Density-matrix conditions for heptafulvene in the Pariser–Parr–Pople model

The molecule is C₈H₈, with the SMILES C=C1C=CC=CC=C1. Its eight carbons, numbered in that order, have one π orbital each, and the eight bonds are 1–2–…–8 and 2–8. The Hamiltonian is H = −t Σ hᵢⱼ + U Σ nᵢ↑nᵢ↓ + Σ Vᵢⱼ(nᵢ − 1)(nⱼ − 1), where hᵢⱼ = Σσ (c†ᵢσ cⱼσ + h.c.) hops along a bond. Here t = 2.4 eV and U = 11.26 eV. The geometry is idealized as flat, with bonds of 1.4 Å, regular rings and radial bonds from the rings. The last sum has each pair of atoms once. At r Å apart, Vᵢⱼ is Ohno's form U/√(1 + (Ur/14.4)²) rounded to 0.01 eV, which at the shortest distances gives 7.59 eV at 1.40 Å, 5.35 eV at 2.37 Å and 5.09 eV at 2.523 Å.

We bound E₀, the lowest energy of this finite lattice model with eight π electrons and any spin, by minimizing ⟨H⟩ under conditions that every two-electron density matrix obeys. The dual solutions are verified in interval arithmetic.

Bounds are rounded outwards (lower ones down, upper ones up). Gaps, gains and their percentages come from the printed numbers.

The Hückel levels are −5.019, −3.463, −2.993, −0.519, 1.068, 1.863, 4.325 and 4.737 eV, so eight free electrons close a shell below a gap of 1.587 eV. The best determinant found, which breaks spin symmetry with |n↑ − n↓| up to 0.29, gives E₀ ≤ −15.500 eV and a Lanczos vector of spin 0 over 4900 determinants gives E₀ ≤ −16.892 eV, a correlation energy of 1.392 eV.

Averaged over spin rotations and the symmetry (3↔8, 4↔7, 5↔6), the one- and two-electron density matrices have 583 distinct entries, which fix ⟨H⟩ and are tied by ⟨Σnᵢ⟩ = 8 and ⟨c†c(Σnᵢ − 8)⟩ = 0. Condition D asks for ⟨A†A⟩ ≥ 0 for every combination A of products cc, which gives blocks of 36 singlet and 28 triplet pairs. Alone, it lets all 28 electron pairs take the ground state of two electrons with the one-body terms divided by 7, after the products of charges are expanded. That energy is at least −7.8511 eV for a singlet and −7.8284 eV for a triplet, so E₀ ≥ 150.17 + 28×(−7.8511) = −69.6608 eV. This puts 4.25 electrons in one orbital.

Q does the same for c†c†, and G for c†c less a constant, with 64 charge and 64 spin operators. T1 and T2 ask for ⟨A†A + AA†⟩ ≥ 0 with A made of ccc or of c†cc, in which three-electron terms cancel; T2 has 512 spin-½ and 224 spin-3/2 operators. Symmetry splits the blocks further.

conditions | largest block | seconds | E₀ ≥ | gap/correlation energy
DQ | 21 | 0.4 | −39.711 | 1639%
DG | 34 | 1.2 | −17.241 | 25%
DQG | 34 | 1.6 | −17.155 | 19%
DQG + T1 | 85 | 4.8 | −16.998 | 7.6%
DQG + T2 terms within a bond | 34 | 1.9 | −17.155 | 19%
DQG + T2 terms on any two atoms | 92 | 3.1 | −17.114 | 16%
DQG + T1 + T2 | 260 | 45 | −16.952 | 4.3%

The optima found violate the missing conditions by these lowest eigenvalues, for A with a unit vector of coefficients over distinct products of spin orbitals.

optimum | Q (singlet, triplet) | G (charge, spin) | T1 (spin ½, 3/2) | T2 (spin ½, 3/2)
D | −2.8, −2.8 | −11, −13 | −2.9, −2.9 | −13, −13
DQ | imposed | −3.0, −2.1 | −0.50, −0.50 | −3.0, −2.1
DG | −0.042, −0.013 | imposed | −0.042, −0.021 | −0.052, −0.033
DQG | imposed | imposed | −0.014, −0.011 | −0.025, −0.014
DQG + T1 | imposed | imposed | imposed | −0.0039, −0.0026

A most violated T2 operator at the DQG optimum has 2%, 28% and 70% of its weight on one, two and three atoms. Of the 0.203 eV that T1 and T2 gain together, T1 alone brings 77% and T2 within bonds 0%. Taking one block out of DQG lowers its unrounded bound (in eV) by 18.002 for G's charge block, 0.283 for G's spin block, 0.042 for Q's singlets, 0.039 for D's singlets, 0.018 for Q's triplets and 0.004 for D's triplets. Some of the uncertified optimal moments compare with the symmetry-averaged trial state's as follows.

moment | DQ | DQG | all five | trial state
⟨n₁⟩ | 1.000 | 1.063 | 1.062 | 1.063
⟨n₂⟩ | 1.000 | 1.026 | 1.025 | 1.026
⟨n₃⟩ | 1.000 | 0.957 | 0.957 | 0.955
⟨n₄⟩ | 1.000 | 1.010 | 1.011 | 1.012
⟨n₅⟩ | 1.000 | 0.989 | 0.989 | 0.989
⟨n₁↑n₁↓⟩ | 0.000 | 0.169 | 0.176 | 0.181
⟨n₂↑n₂↓⟩ | 0.000 | 0.198 | 0.209 | 0.211
⟨n₃↑n₃↓⟩ | 0.000 | 0.148 | 0.158 | 0.161
⟨n₄↑n₄↓⟩ | 0.000 | 0.178 | 0.190 | 0.193
⟨n₅↑n₅↓⟩ | 0.000 | 0.166 | 0.179 | 0.181
⟨h₁₂⟩ | 0.000 | 1.490 | 1.535 | 1.560
⟨h₂₃⟩ | 0.000 | 0.780 | 0.753 | 0.737
⟨h₃₄⟩ | 0.000 | 1.490 | 1.538 | 1.560
⟨h₄₅⟩ | 0.000 | 0.910 | 0.871 | 0.857
⟨h₅₆⟩ | 0.000 | 1.452 | 1.507 | 1.528
⟨S₁·S₂⟩ | 0.000 | −0.363 | −0.363 | −0.367
⟨S₂·S₃⟩ | 0.000 | −0.108 | −0.086 | −0.077
⟨S₃·S₄⟩ | 0.000 | −0.347 | −0.349 | −0.352
⟨S₄·S₅⟩ | 0.000 | −0.148 | −0.117 | −0.109
natural occupation 3 | 1.000 | 1.928 | 1.934 | 1.938
natural occupation 4 | 1.000 | 1.760 | 1.801 | 1.827
natural occupation 5 | 1.000 | 0.170 | 0.145 | 0.135
natural occupation 6 | 1.000 | 0.157 | 0.137 | 0.116

As the electron number N varies, the first three rungs give these lower bounds.

N | best determinant | trial spin | E₀ ≤ | DQ | DG | DQG | last gap/correlation energy
6 | −14.512 | 0 | −15.461 | −23.401 | −15.689 | −15.646 | 19%
7 | −18.240 | 1/2 | −19.188 | −33.856 | −19.659 | −19.594 | 43%
8 | −15.500 | 0 | −16.892 | −39.711 | −17.241 | −17.155 | 19%
9 | −6.332 | 1/2 | −7.285 | −22.439 | −8.050 | −7.750 | 49%
10 | 9.100 | 0 | 8.265 | −0.894 | 7.444 | 7.953 | 37%